Casimir inequalities for a spin-½ Heisenberg strip with four sites, one square and four heptagons per cell

Each cell n ∈ ℤ has spins aₙ, bₙ, cₙ and dₙ of length ½ (ħ = 1), and

H = Σₙ [aₙ·cₙ + aₙ·dₙ + dₙ·cₙ₊₁ + bₙ·aₙ₊₁ + cₙ·bₙ₊₁ + dₙ·dₙ₊₁].

Bound the ground-state energy per cell, e, in exact rationals by adding angular momenta.

Bounds and percentage ranges are rounded outwards (lower ends down, upper ends up), but a fraction's decimal after ≈ is rounded to the nearest. The gap and percentages come from the printed bounds.

Averaged over n, let x = ⟨aₙ·cₙ⟩, y = ⟨aₙ·dₙ + dₙ·cₙ₊₁⟩/2, z = ⟨bₙ·aₙ₊₁ + cₙ·bₙ₊₁⟩/2 and u = ⟨dₙ·dₙ₊₁⟩, so that e = x + 2y + 2z + u. A block here is two groups of spins, with one coupling inside each and one between them. The pairs in a group of total length A add up to [A(A + 1) − Σs(s + 1)]/2, and groups of lengths A ≥ B have a scalar product in [−B(A + 1), AB]. A block's lowest level, averaged over its images under the lattice's symmetries, is a linear inequality on the means, and a linear program combines these.

Single bonds give x ≥ −3/4, y ≥ −3/4, z ≥ −3/4 and u ≥ −3/4, so e ≥ −3/4 − 3/2 − 3/2 − 3/4 = −9/2 = −4.5.

Blocks of three spins:
- c₁·(a₁ + b₂) ≥ −½×(1 + 1), so x + z ≥ −1 (the last optimum had −3/2).
- d₁·(a₁ + c₂) ≥ −½×(1 + 1), so y ≥ −1/2 (was −3/4).
- b₂·(c₁ + a₃) ≥ −½×(1 + 1), so z ≥ −1/2 (was −3/4).
- d₂·(d₁ + d₃) ≥ −½×(1 + 1), so u ≥ −1/2 (was −3/4).
Then e = (x + z) + 2y + z + u ≥ −1 − 1 − 1/2 − 1/2 = −3. An optimal point is x = −1/2, y = −1/2, z = −1/2, u = −1/2.

Blocks of four spins:
- a₂·(b₁ + c₂ + d₂) ≥ −½×(3/2 + 1), so x + y + z ≥ −5/4 (was −3/2).
- d₁·(a₁ + c₂ + d₂) ≥ −½×(3/2 + 1), so 2y + u ≥ −5/4 (was −3/2).
- d₂·(d₁ + a₂ + d₃) ≥ −½×(3/2 + 1), so y + 2u ≥ −5/4 (was −3/2).
Then e = (x + y + z) + (1/3)(2y + u) + (1/3)(y + 2u) + z ≥ −5/4 − 5/12 − 5/12 − 1/2 = −31/12 ≈ −2.5833. An optimal point is x = −1/3, y = −5/12, z = −1/2, u = −5/12.

Blocks of five spins:
- d₂·(d₁ + a₂ + c₃ + d₃) ≥ −½×(2 + 1), so y + u ≥ −3/4 (was −5/6).
Then e = (x + y + z) + (y + u) + z ≥ −5/4 − 3/4 − 1/2 = −5/2 = −2.5. An optimal point is x = −1/2, y = −1/4, z = −1/2, u = −1/2. Such blocks of six gain nothing in x, y, z and u alone.

All two-group blocks of up to six among nine consecutive spins (ordered a₁, b₁, c₁, d₁, a₂, …), with 20 unknowns, give e ≥ −2.3692 from 19 inequalities, a separate certificate that is not printed.

From above, take products of blocks in which two groups at full length are coupled to their least total spin. The projection theorem gives the moments, and a bond between blocks has their product. Periods of 1 and 2 cells were searched.
- Single spins, repeated every two cells: point a₁, b₁, b₂, c₂, d₂ up and c₁, d₁, a₂ down. Then x = −1/4, y = −1/4, z = (−2×1/4 + 2×1/4)/4 = 0 and u = −1/4, so e ≤ −1.
- Pairs, repeated every cell: couple b₁ with a₂ to a singlet, so that ⟨b₁·a₂⟩ = −3/4; likewise d₁ with c₂. Then x = 0, y = (0 − 3/4)/2 = −3/8, z = (−3/4 + 0)/2 = −3/8 and u = 0, so e ≤ −3/2 = −1.5.
- Up to five spins, repeated every two cells: couple a₁ + b₂ (spin 1) with c₁ to total spin ½, pointing up, so that, for example, ⟨a₁·c₁⟩ = −1/2, ⟨aᶻ₁⟩ = 1/3 and ⟨cᶻ₁⟩ = −1/6; couple d₁ + a₂ + b₃ (spin 3/2) with c₂ + d₂ (spin 1) to total spin ½, pointing down, so that, for example, ⟨d₁·c₂⟩ = −5/12, ⟨dᶻ₁⟩ = −5/18 and ⟨cᶻ₂⟩ = 1/6. Then x = (−1/2 − 5/12)/2 = −11/24, y = (−5/54 − 2×5/12 − 1/36)/4 = −103/432, z = (25/324 + 1/9 − 1/2 − 5/12)/4 = −59/324 and u = (−5/12 − 5/108)/2 = −25/108, so e ≤ −124/81 ≈ −1.5309.

Numerically, locally translation-invariant density matrices on 11 spins certify e ≥ −2.218 (1 s for the best cluster tried), and a matrix-product state of bond dimension 32 certifies e ≤ −2.047 (2 s). The gap between the rational bounds −2.3692 (from all two-group blocks) and −124/81 is 0.838, about 41% of |e| ≈ 2.047. By the numerical bounds, the rational lower bound's own error is 18 to 39% of that gap.

The matrix-product state has x = −0.290, y = −0.361, z = −0.406 and u = −0.223 (uncertified). Its excess over −5/2, which includes its own error, is the sum of each inequality's slack times its multiplier:

inequality | slack | multiplier | product
x + y + z ≥ −5/4 | 0.193 | 1 | 0.193
y + u ≥ −3/4 | 0.166 | 1 | 0.166
z ≥ −1/2 | 0.094 | 1 | 0.094

These products, from the rounded means, add up to 0.453.

With coupling J on the u bonds, e = x + 2y + 2z + Ju. Leaving out the uncoupled pairs, the inequalities above give:

J | optimal x, y, z, u | e ≥
0 to 1 | −1/4, −1/2, −1/2, −1/4 | −9/4 − (1/4)J
1 to 4 | −1/2, −1/4, −1/2, −1/2 | −2 − (1/2)J